Raising a lower bound with cutting planes, one fixed square at a time: 6 electrons in 5 orbitals of BeC at 3.20 Å

BeC, with its nuclei 3.20 Å apart along z. We keep 6 electrons in 5 localized ROHF/cc-pVTZ orbitals of the triplet, and freeze the other 4. Filled in the mean field: 1 = s(C), 2 = s(Be). Half filled: 3 = px(C), 4 = py(C). Empty: 5 = pz(C).

Let a_p and b_p remove an up and a down electron from orbital p, and E_pq = a_p†a_q + b_p†b_q. Then H = Σ h_pq E_pq + ½ Σ (pq|rs) (E_pq E_rs − δ_qr E_ps) is defined by these rounded integrals, with h_pq = h_qp and (pq|rs) = (qp|rs) = (rs|pq). Any others are set to zero. That can drop small repulsion integrals, apart from their mean field, which we add to h. With that and the rounding, this H is only a model of the active space. Energies are in millihartree.
h11 = −2601, h22 = −1330, h33 = −2238, h44 = −2238, h55 = −2281, h12 = −39, h15 = 56, h25 = 134
(11|11) = 573, (11|22) = 170, (11|33) = 553, (11|44) = 553, (11|55) = 568, (22|22) = 342, (22|33) = 166, (22|44) = 166, (22|55) = 178, (33|33) = 575, (33|44) = 517, (33|55) = 531, (44|44) = 575, (44|55) = 531, (55|55) = 608
(12|12) = 2, (13|13) = 114, (14|14) = 114, (15|15) = 117, (25|25) = 9, (34|34) = 29, (35|35) = 30, (45|45) = 30
(11|12) = 4, (11|15) = −2, (11|25) = −45, (22|15) = −24, (22|25) = 23, (33|12) = 3, (33|15) = −3, (33|25) = −41, (44|12) = 3, (44|15) = −3, (44|25) = −41, (55|12) = 5, (55|15) = −4, (55|25) = −49
(12|15) = −14, (23|35) = −4, (24|45) = −4

E₀ is the lowest energy of this finite-basis H for 6 electrons with total spin 1. ⟨H⟩ is linear in the moments γ_pq = ⟨E_pq⟩ and Γ(pq|rs) = ⟨E_pq E_rs⟩ − δ_qr γ_ps, the spin-free one- and two-electron reduced density matrices (RDMs). As H is real, we can take the state to be real, with γ_pq = γ_qp and Γ(pq|rs) = Γ(rs|pq) = Γ(qp|sr). Minimizing ⟨H⟩ over all values of the moments that meet a chosen set of necessary conditions is a semidefinite program, and gives a lower bound (the variational 2-RDM method, or bootstrap).

Our operators are the excitations E_pq, the triplet excitations M_pq = √6 b_p†a_q, the singlet pairs S_pq = b_q a_p + b_p a_q, the triplet pairs T_pq = √6 a_q a_p, the hole pairs S† and T†, and c_p = √2 a_p and c†. The square roots only clear fractions. Averaging a state over all directions of its spin leaves γ and Γ unchanged, so we always do so, for trial states too. Then γ and Γ determine the averages of our operators' products. Normal ordering gives
⟨E_pq†E_rs⟩ = δ_pr γ_qs + Γ(qp|rs)
⟨M_pq†M_rs⟩ = 3δ_pr γ_qs − Γ(qp|rs) − 2Γ(qs|rp)
⟨S_pq†S_rs⟩ = Γ(pr|qs) + Γ(ps|qr)
For holes, add 2δ_pq w_rs + 2δ_rs w_pq − δ_ps w_rq − δ_rq w_ps to each Γ(pq|rs), where w = δ − γ.

The N-representability conditions that we impose are:
- Sum rules, two for the number of electrons and one for the total spin: Σ γ_pp = 6, Σ_r Γ(pq|rr) = 5γ_pq and Σ Γ(pq|qp) = −10.
- Box bounds: 0 ≤ γ_pp ≤ 2, 0 ≤ Γ(pp|qq) ≤ 4, and any other γ is within ±1 and Γ within ±2.
- ⟨A†A⟩ ≥ 0 for each single operator A above.
- The square O†O has ⟨O†O⟩ ≥ 0 for every real combination O of the operators in a chosen basis, so that their moment matrix ⟨A†B⟩ is positive semidefinite. It has a block for each type of operator, and the constant 1 counts as type E. Complete blocks give the P (S, T), Q (S†, T†) and G (E, M) conditions.

This H is small enough to diagonalize, so we do that first. To make a trial state, we take the main kets of the exact lowest state, and optimize and round their amplitudes. This trial state, which we don't normalize, gives an upper bound. In its kets, pq creates the singlet pair a_p†b_q† + a_q†b_p†, pp creates a_p†b_p†, and a lone p creates a_p†.
ψ = 20|11 22 3 4⟩ − 3|22 55 3 4⟩
Its energy is U ≈ −7628.318, and its correlation energy, counted from its first ket, is 17.3. The orbitals hold 1.96, 2.00, 1.00, 1.00 and 0.04 electrons. By the gap we mean U minus the lower bound, and by a gain or loss a rise or fall of the lower bound. We also solve with complete blocks beforehand, and use that bound and E₀ to judge our progress and decide when to stop.

We start with the operators that act only within orbitals {1, 2, 3, 5}:
Block E: all but E14, E24, E34, E41, E42, E43, E44, E45 and E54
Block M: all but M14, M24, M34, M41, M42, M43, M44, M45 and M54
Block S: all but S14, S24, S34, S44 and S45
Block S†: all but S14†, S24†, S34†, S44† and S45†
Block T: all but T14, T24, T34 and T45
Block T†: all but T14†, T24†, T34† and T45†
Block c: all but c4
Block c†: all but c4†
The bound is then −8011.

Instead of enlarging the basis, we now add cutting planes: single conditions ⟨O†O⟩ ≥ 0, in which O has up to 5 terms with fixed coefficients. The most violated cut on a few operators is the lowest eigenvector of their moment matrix at the minimizer. We also try 1 − θ times that matrix plus θ times the trial state's, which favours an O that nearly annihilates ψ. The eigenvectors are scaled and rounded to integers.

If the square averages to −v at the minimizer and to s in ψ, then moving the minimizer a fraction v/(v + s) of the way to ψ satisfies the cut. So its gain has the ceiling gap × v/(v + s). At each step we search all the operators, in the basis or not, for small sets that give a violated cut, and shortlist up to ten by cheap estimates that use ψ. We make their cuts for θ = 0, 0.5, 0.8 and 0.95, and discard any that the minimizer satisfies. We try the rest by solving again, and keep the best. Those that we show or work through are picked afterwards: the winner, and a random sample that favours cuts from the same set. Choices are made before rounding, and ties or very near ties are broken arbitrarily. Gains, losses and computed bounds follow from the rounded gaps, so a very small gain or loss shows as zero. Moments, matrix entries, weights and other diagnostics are each rounded from unrounded values, so they can disagree in the last digits, or show as zero when small. Numbers are computed in floating point unless they are called proved. Proved bounds are rounded outwards, and the windows between them come from the printed numbers, as do percentages. By the minimizer we mean the optimal moments, taken near their analytic centre if they aren't unique.

The dual solution is a certificate: it writes ⟨H⟩ as the bound plus nonnegative terms, such as weighted squares. A term's slack is its value in ψ, so the slacks add up to the gap and show where the bound, or ψ, falls short. In a tight certificate, an operator's square can therefore have a large weight only if the operator nearly annihilates ψ. A certificate's split into squares isn't unique, so squares that we quote in different places can come from different splits.

Step 1. The gap is 383. We try 12 cuts, and show 6.
Slack in each block or other part of the certificate, leaving out any that rounds to zero: box bounds 378, single operators 2, S† 3.
Terms with most slack, taking at most one from each block: 114(2 + Γ(14|14)) has 228; 30(2 + Γ(45|45)) has 60.
The minimizer has Γ(14|14) = −2 (0.00 in ψ; coefficient 114 in ⟨H⟩, counting every term with this moment). For A = M14 and B = M41,
⟨A†A⟩ = 3γ44 − 2Γ(11|44) − Γ(14|41) = 0.135
⟨A†B⟩ = −3Γ(14|14) = 6, ⟨B†B⟩ = 3γ11 − 2Γ(11|44) − Γ(14|41) = 2.93
In ψ, these entries are 0.066; 0, 2.93.
θ | O | ⟨O†O⟩ | in ψ | ceiling | gain
0 | A − B | −8.9 | 3.0 | 286 | 148
0.5 | 2A − B | −21 | 3.2 | 332 | 194
0.95 | 7A − B | −74 | 6.2 | 353 | 123
0 | E14 + E41 | −3.1 | 1.0 | 290 | 148
0.95 | M24 + M45 | −12 | 0.1 | 380 | 16
0.8 | S11† + S44† | −7.9 | 0.09 | 379 | 148
We keep the square of 2 M14 − M41. Since M14 puts an electron into the nearly full s(C), it nearly annihilates ψ, and its square averages to only 0.066 there.

Step 2. The gap is 188.9. We try 13 cuts, and show 6.
Slack by part: box bounds 150, single operators 3, E 2, cuts 30, S† 4.
The minimizer has Γ(34|34) = −2 (0.00 in ψ; coefficient 29 in ⟨H⟩). For A = E34 and B = E43,
⟨A†A⟩ = γ44 + Γ(34|43) = 0.10
⟨A†B⟩ = Γ(34|34) = −2, ⟨B†B⟩ = γ33 + Γ(34|43) = 0.17
In ψ, these entries are 0; 0, 0.
θ | O | ⟨O†O⟩ | in ψ | ceiling | gain
0 | A + B | −3.7 | 0 | 189 | 45.1
0.95 | M24 + M45 | −12 | 0.1 | 187 | 15.7
0 | 2 S44 − S25 + S33 + S55 | −48 | 0.1 | 189 | 83.1
0.8 | 2 S44 − S25 + S55 | −32 | 0.1 | 188 | 31.6
0.95 | S33 + S44 | −7.8 | 0 | 189 | 54.6
0.8 | S44 + S55 | −7.8 | 0.09 | 187 | 58.1
We keep the square of 2 S44 − S25 + S33 + S55. Since S55 takes an electron from the nearly empty pz(C), it nearly annihilates ψ, and its square averages to only 0.088 there.

Step 3. The gap is 105.8. We try 10 cuts, and show 4.
Terms with most slack: 21(2 + Γ(24|54)) has 42; the square of M14 − 0.5 M41 with weight 38 has 30.
The minimizer has Γ(24|54) = −2 (0.00 in ψ; coefficient −8 in ⟨H⟩). For A = E24 and B = E45,
⟨A†A⟩ = γ44 + Γ(24|42) = 0.00
⟨A†B⟩ = Γ(24|54) = −2, ⟨B†B⟩ = γ55 + Γ(45|54) = 0.00
In ψ, these entries are 0; 0, 0.02.
θ | O | ⟨O†O⟩ | in ψ | ceiling | gain
0 | A + B | −4.0 | 0.02 | 105 | 41.4
0 | E24 − E54 | −3.0 | 1.0 | 79 | 12.0
0.95 | 5 M24 − 5 M45 + M54 | −365 | 4.6 | 104 | 40.4
0.8 | S25† + S44† | −7.9 | 0 | 106 | 33.9
We keep the square of E24 + E45.

Step 4. The gap is 64.4. We try 16 cuts, and show 8.
Terms with most slack: the square of M14 − 0.5 M41 with weight 38 has 30; 8.0(2 − Γ(24|45)) has 16; the square of S11† + 0.35 S33† + 0.31 S55† + 0.18 S22† + … with weight 75 has 7.
The minimizer has Γ(24|45) = 2 (0.00 in ψ; coefficient −8 in ⟨H⟩). For A = M25 and B = M44,
⟨A†A⟩ = 3γ55 − 2Γ(22|55) − Γ(25|52) = 0.00
⟨A†B⟩ = −2Γ(24|45) − Γ(25|44) = −4.02, ⟨B†B⟩ = 3γ44 − 3Γ(44|44) = 1.48
In ψ, these entries are 0; 0, 3.
θ | O | ⟨O†O⟩ | in ψ | ceiling | gain
0 | A + B | −6.6 | 3.0 | 44 | 12.0
0.5 | 2A + B | −15 | 3.0 | 54 | 14.2
0.8 | 3A + B | −23 | 3.0 | 57 | 14.9
0.95 | 11A + B | −87 | 3.0 | 62 | 15.7
0.95 | 7 E24 − E54 | −27 | 1.0 | 62 | 15.5
0 | S24 − S45 | −3.1 | 1.0 | 49 | 11.6
0 | S44 + S55 | −7.0 | 0.09 | 64 | 1.7
0.5 | 2 S24† − S45† | −7.4 | 1.0 | 57 | 14.6
We keep the square of 11 M25 + M44.

Step 5. The gap is 48.7. We try 11 cuts, and show 5.
Slack by part: box bounds 2.0, single operators 3.5, E 2.6, cuts 31.6, M 0.4, S 0.5, S† 8.1.
The minimizer has Γ(45|45) = −2 (0.00 in ψ; coefficient 30 in ⟨H⟩). For A = E45 and B = E54,
⟨A†A⟩ = γ55 + Γ(45|54) = 0.223
⟨A†B⟩ = Γ(45|45) = −2, ⟨B†B⟩ = γ44 + Γ(45|54) = 0.77
In ψ, these entries are 0.022; 0, 0.98.
θ | O | ⟨O†O⟩ | in ψ | ceiling | gain
0 | A + B | −3.0 | 1.0 | 37 | 1.5
0.5 | 2A + B | −6.3 | 1.1 | 41 | 1.5
0.95 | 7A + B | −16 | 2.1 | 43 | 0.7
0 | 3 E14 + E41 | −0.94 | 1.2 | 21.4 | 7.0
0 | S33 − S44 − S55 | −13 | 0.1 | 48 | 1.5
We keep the square of 3 E14 + E41.

Step 6. The gap is 41.7. We try 13 cuts, and show 3.
The minimizer has Γ(34|34) = 1.50 (0.00 in ψ; coefficient 29 in ⟨H⟩). For A = S33 and B = S44,
⟨A†A⟩ = 2Γ(33|33) = 0.04
⟨A†B⟩ = 2Γ(34|34) = 3.00, ⟨B†B⟩ = 2Γ(44|44) = 0.65
In ψ, these entries are 0; 0, 0.
θ | O | ⟨O†O⟩ | in ψ | ceiling | gain
0 | A − B | −5.3 | 0 | 42 | 1.3
0.95 | 2 S44 − S33 + S55 | −25 | 0.1 | 42 | 1.6
0 | S44 + S55 | −7.2 | 0.09 | 41 | 1.8
We keep the square of S44 + S55.

Step 7. The gap is 39.9. We try 16 cuts, and show 8.
Terms with most slack: the square of E14 + 0.33 E41 with weight 116 has 15; the square of M14 − 0.5 M41 with weight 12 has 10; the square of E13 + 0.18 E31 + … with weight 93 has 5.
The minimizer has Γ(14|14) = −0.44 (0.00 in ψ; coefficient 114 in ⟨H⟩). For A = S11†, B = S44†, C = S33† and D = S55†,
⟨A†A⟩ = 4 − 4γ11 + 2Γ(11|11) = 0.34
⟨A†B⟩ = 2Γ(14|14) = −0.88, ⟨B†B⟩ = 4 − 4γ44 + 2Γ(44|44) = 0.86
⟨A†C⟩ = 2Γ(13|13) = −0.40, ⟨B†C⟩ = 2Γ(34|34) = −0.62, ⟨C†C⟩ = 4 − 4γ33 + 2Γ(33|33) = 1.00
⟨A†D⟩ = 2Γ(15|15) = −0.68, ⟨B†D⟩ = 2Γ(45|45) = −0.39, ⟨C†D⟩ = 2Γ(35|35) = 0.07, ⟨D†D⟩ = 4 − 4γ55 + 2Γ(55|55) = 2.25
In ψ, these entries are 0.088; 0, 0; 0, 0, 0; −0.587, 0, 0, 3.91.
θ | O | ⟨O†O⟩ | in ψ | ceiling | gain
0 | 3A + 2B + C + D | −11 | 1.2 | 36 | 11.1
0.5 | 4A + 3B + 2C + D | −23 | 0.6 | 39 | 11.7
0.8 | 5A + 4B + 3C + D | −38 | 0.2 | 40 | 11.0
0.95 | 6A + 5B + 3C + D | −52 | <0.1 | 40 | 8.6
0.5 | 3 S33 + 3 S44 + 2 S55 + S11 | −15 | 1.9 | 35 | 5.9
0 | 2 S11† + 2 S44† + S33† | −5.3 | 0.35 | 37 | 3.4
0.5 | 3 S11† + 2 S44† | −4.0 | 0.79 | 33 | 1.3
0.8 | 5 S11† + 4 S44† + S55† | −20 | 0.2 | 40 | 1.0
We keep the square of 4 S11† + 3 S44† + 2 S33† + S55†. To see why S11† and S55† go together, note that S11†|22 55 3 4⟩ = S55†|11 22 3 4⟩. These kets have amplitudes −3 and 20 in ψ, so they cancel in S11† + 0.15 S55†. Its square averages to 0 in ψ, against 0.088 for S11† alone.

Step 8. The gap is 28.15. We try 14 cuts, and show 5.
Slack by part: single operators 1.8, E 2.3, cuts 15.6, M 0.2, S 0.3, S† 7.9, T† 0.1.
Terms with most slack: the square of E14 + 0.33 E41 with weight 108 has 14; the square of S11† + 0.32 S55† + 0.3 S33† + 0.17 S22† + … with weight 68 has 7.
The minimizer has Γ(34|34) = −0.45 (0.00 in ψ; coefficient 29 in ⟨H⟩). For A = S33 and B = S44,
⟨A†A⟩ = 2Γ(33|33) = 0.00
⟨A†B⟩ = 2Γ(34|34) = −0.90, ⟨B†B⟩ = 2Γ(44|44) = 0.19
In ψ, these entries are 0; 0, 0.
θ | O | ⟨O†O⟩ | in ψ | ceiling | gain
0 | A + B | −1.6 | 0 | 28.2 | 0.46
0.8 | 10 E14 + E41 | −0.55 | 3.2 | 4.1 | 0.01
0.5 | 6 M14 − M41 | −4.9 | 5.3 | 13.5 | 1.31
0.8 | 3 M24 − M45 | −3.0 | 0.07 | 27.5 | 0.11
0 | 4 S11† + S44† | −1.4 | 1.4 | 14.1 | 1.87
We keep the square of 4 S11† + S44†.

Step 9. The gap is 26.28. We try 12 cuts, and show 5.
The minimizer has γ44 = 0.40 (1.00 in ψ). For A = E14 and B = E41,
⟨A†A⟩ = γ44 + Γ(14|41) = 0.0546
⟨A†B⟩ = Γ(14|14) = −0.344, ⟨B†B⟩ = γ11 + Γ(14|41) = 1.575
In ψ, these entries are 0.022; 0, 0.98.
θ | O | ⟨O†O⟩ | in ψ | ceiling | gain
0 | 5A + B | −0.50 | 1.5 | 6.6 | 1.24
0.5 | 6A + B | −0.59 | 1.8 | 6.5 | 0.74
0.8 | 3 S33 + 2 S44 | −6.3 | 0 | 26.3 | 1.09
0.95 | 6 S11† + 4 S33† + 2 S44† + S55† | −14 | <0.1 | 26.3 | 2.78
0.5 | 5 S11† + S44† + S55† | −2.8 | 0.24 | 24.2 | 4.70
We keep the square of 5 S11† + S44† + S55†.

Step 10. The gap is 21.58. We try 11 cuts, and show 5.
The minimizer has γ44 = 0.28 (1.00 in ψ). For A = E14 and B = E41,
⟨A†A⟩ = γ44 + Γ(14|41) = 0.0467
⟨A†B⟩ = Γ(14|14) = −0.3509, ⟨B†B⟩ = γ11 + Γ(14|41) = 1.685
In ψ, these entries are 0.022; 0, 0.98.
θ | O | ⟨O†O⟩ | in ψ | ceiling | gain
0 | 5A + B | −0.66 | 1.5 | 6.6 | 1.05
0.5 | 6A + B | −0.84 | 1.8 | 6.9 | 0.78
0.8 | 11A + B | −0.38 | 3.6 | 2.06 | 0.01
0.8 | 4 S25† + 3 S11† + 2 S33† + 2 S44† | −10 | 0.8 | 20.0 | 0.29
0 | 3 S11† + 2 S33† + S44† | −4.1 | 0.79 | 18.1 | 1.22
We keep the square of 3 S11† + 2 S33† + S44†.

Step 11. The gap is 20.36. We try 12 cuts, and show 7.
Slack by part: single operators 1.3, E 5.2, cuts 8.4, M 0.3, S 0.6, S† 4.6.
Terms with most slack: the square of E14 + 0.33 E41 with weight 47 has 6; the square of S11† + 0.3 S33† + 0.3 S55† + 0.24 S22† + … with weight 45 has 3.7; the square of E13 + 0.2 E31 − 0.03 E23 + … with weight 49 has 3.0.
The minimizer has Γ(14|14) = −0.28 (0.00 in ψ; coefficient 114 in ⟨H⟩) and Γ(13|13) = −0.28 (0.00 in ψ; coefficient 114 in ⟨H⟩). For A = S11†, B = S33†, C = S44† and D = S55†,
⟨A†A⟩ = 4 − 4γ11 + 2Γ(11|11) = 0.215
⟨A†B⟩ = 2Γ(13|13) = −0.55, ⟨B†B⟩ = 4 − 4γ33 + 2Γ(33|33) = 1.79
⟨A†C⟩ = 2Γ(14|14) = −0.563, ⟨B†C⟩ = 2Γ(34|34) = −0.25, ⟨C†C⟩ = 4 − 4γ44 + 2Γ(44|44) = 1.90
⟨A†D⟩ = 2Γ(15|15) = −0.16, ⟨B†D⟩ = 2Γ(35|35) = 0.02, ⟨C†D⟩ = 2Γ(45|45) = −0.29, ⟨D†D⟩ = 4 − 4γ55 + 2Γ(55|55) = 0.53
In ψ, these entries are 0.088; 0, 0; 0, 0, 0; −0.5868, 0, 0, 3.91.
θ | O | ⟨O†O⟩ | in ψ | ceiling | gain
0 | 3A + B + C + D | −2.5 | 1.2 | 13.8 | 5.82
0.5 | 6A + 2B + 2C + D | −8.7 | 0.04 | 20.3 | 9.64
0.95 | 7A + 2B + 2C + D | −11 | <0.1 | 20.4 | 9.85
0 | 5 E14 + E41 | −0.38 | 1.5 | 4.1 | 1.00
0.8 | 6 S55 + 4 S33 + 4 S44 + S11 | −17 | <0.1 | 20.4 | 1.28
0.8 | 7 S55 + 4 S44 + S11 | −10 | <0.1 | 20.4 | 0.48
0.8 | 3 S11† + S33† + S44† | −1.6 | 0.79 | 13.6 | 2.78
We keep the square of 7 S11† + 2 S33† + 2 S44† + S55†.

Steps 12 to 19, showing only what we keep:
step | gap | θ | O | ⟨O†O⟩ | in ψ | ceiling | gain
12 | 10.51 | 0.95 | 2 M24 + M45 | −6.0 | 0.07 | 10.4 | 1.80
13 | 8.71 | 0.5 | 9 S11† + 3 S44† + 2 S33† + 2 S55† | −5.0 | 1.7 | 6.5 | 1.84
14 | 6.87 | 0 | 20 M25 + M44 | −1.2 | 3.0 | 1.96 | 0.11
15 | 6.76 | 0 | 6 S55 + 3 S44 + S11 | −4.7 | 0.04 | 6.7 | 0.11
16 | 6.65 | 0 | 5 S11† + 2 S33† + S44† + S55† | −0.61 | 0.24 | 4.8 | 0.32
17 | 6.33 | 0.5 | 17 E24 − 5 E45 − E54 | −3.5 | 1.5 | 4.4 | 0.13
18 | 6.20 | 0 | 11 S11† + 2 S33† + 2 S44† + 2 S55† | −0.81 | 0.48 | 3.9 | 0.49
19 | 5.71 | 0.8 | 7 S33 + 6 S44 + 6 S55 + S11 | −12 | <0.1 | 5.7 | 0.32

With 19 cuts, the bound is −7633.71 and the gap is 5.39. We stop here, because the gap meets our target of 5.42. We did try 10 more cuts, which would have gained up to 0.09, but we leave them out. These are the cuts' weights in the final certificate, and what each is now worth:
step | gain when added | weight now | loss if removed now
1 | 194 | 0 | 0.00
2 | 83.1 | 0 | 0.00
3 | 41.4 | 0.28 | 0.00
4 | 15.7 | 0 | 0.00
5 | 7.0 | 0 | 0.00
6 | 1.8 | 0 | 0.00
7 | 11.7 | 0 | 0.00
8 | 1.87 | 0 | 0.00
9 | 4.70 | 0 | 0.00
10 | 1.22 | 0 | 0.00
11 | 9.85 | 0 | 0.00
12 | 1.80 | 0 | 0.00
13 | 1.84 | 0.13 | 0.09
14 | 0.11 | 0.079 | 0.12
15 | 0.11 | 0.035 | 0.11
16 | 0.32 | 0.27 | 0.09
17 | 0.13 | 0.050 | 0.13
18 | 0.49 | 1.1 | 0.72
19 | 0.32 | 0.040 | 0.32
Putting the cuts' terms into the basis instead (12 more operators), so that the solver can choose the coefficients, leaves a gap of 4.83.

For comparison, we can always take the most violated cut that we find, with θ = 0. To offset the factors √6, we divide the violations in blocks M, T and T† by 3 before comparing them. That gives these cuts and gaps: 2 S44† + S11† − S25† + S33† → 317; 2 S44 + S25 + S33 + S55 → 255.4; 2 S44 + 2 S55 + S11 → 201.8; 2 S44 + S11 − S55 → 126.7; S11† + S25† + S44† → 94.7; E24 − E54 → 79.9; 2 S33 + 2 S44 + S11 → 76.9; 2 S11† + S44† → 39.9; S25 − S44 → 35.4; 3 S25† − 2 S11† − 2 S44† − S33† → 32.7. After as many cuts, the search above had 20.36.

Completing every block, which gives all of P, Q and G, would leave a gap of 4.82. Adding the T1 and T2 conditions as well, ⟨O†O + OO†⟩ ≥ 0 for every cubic O, would leave 0.371.

The sum-of-squares certificate for the conditions that we chose, rounded to rational numbers and verified in exact arithmetic, proves E₀ ≥ −7633.72.

With the trial state, we have proved −7633.72 ≤ E₀ ≤ −7628.31, a window of 5.41, or 31% of ψ's correlation energy. Our earlier diagonalization gave E₀ ≈ −7628.68, so the lower bound is off by 5.04 and the upper by 0.37.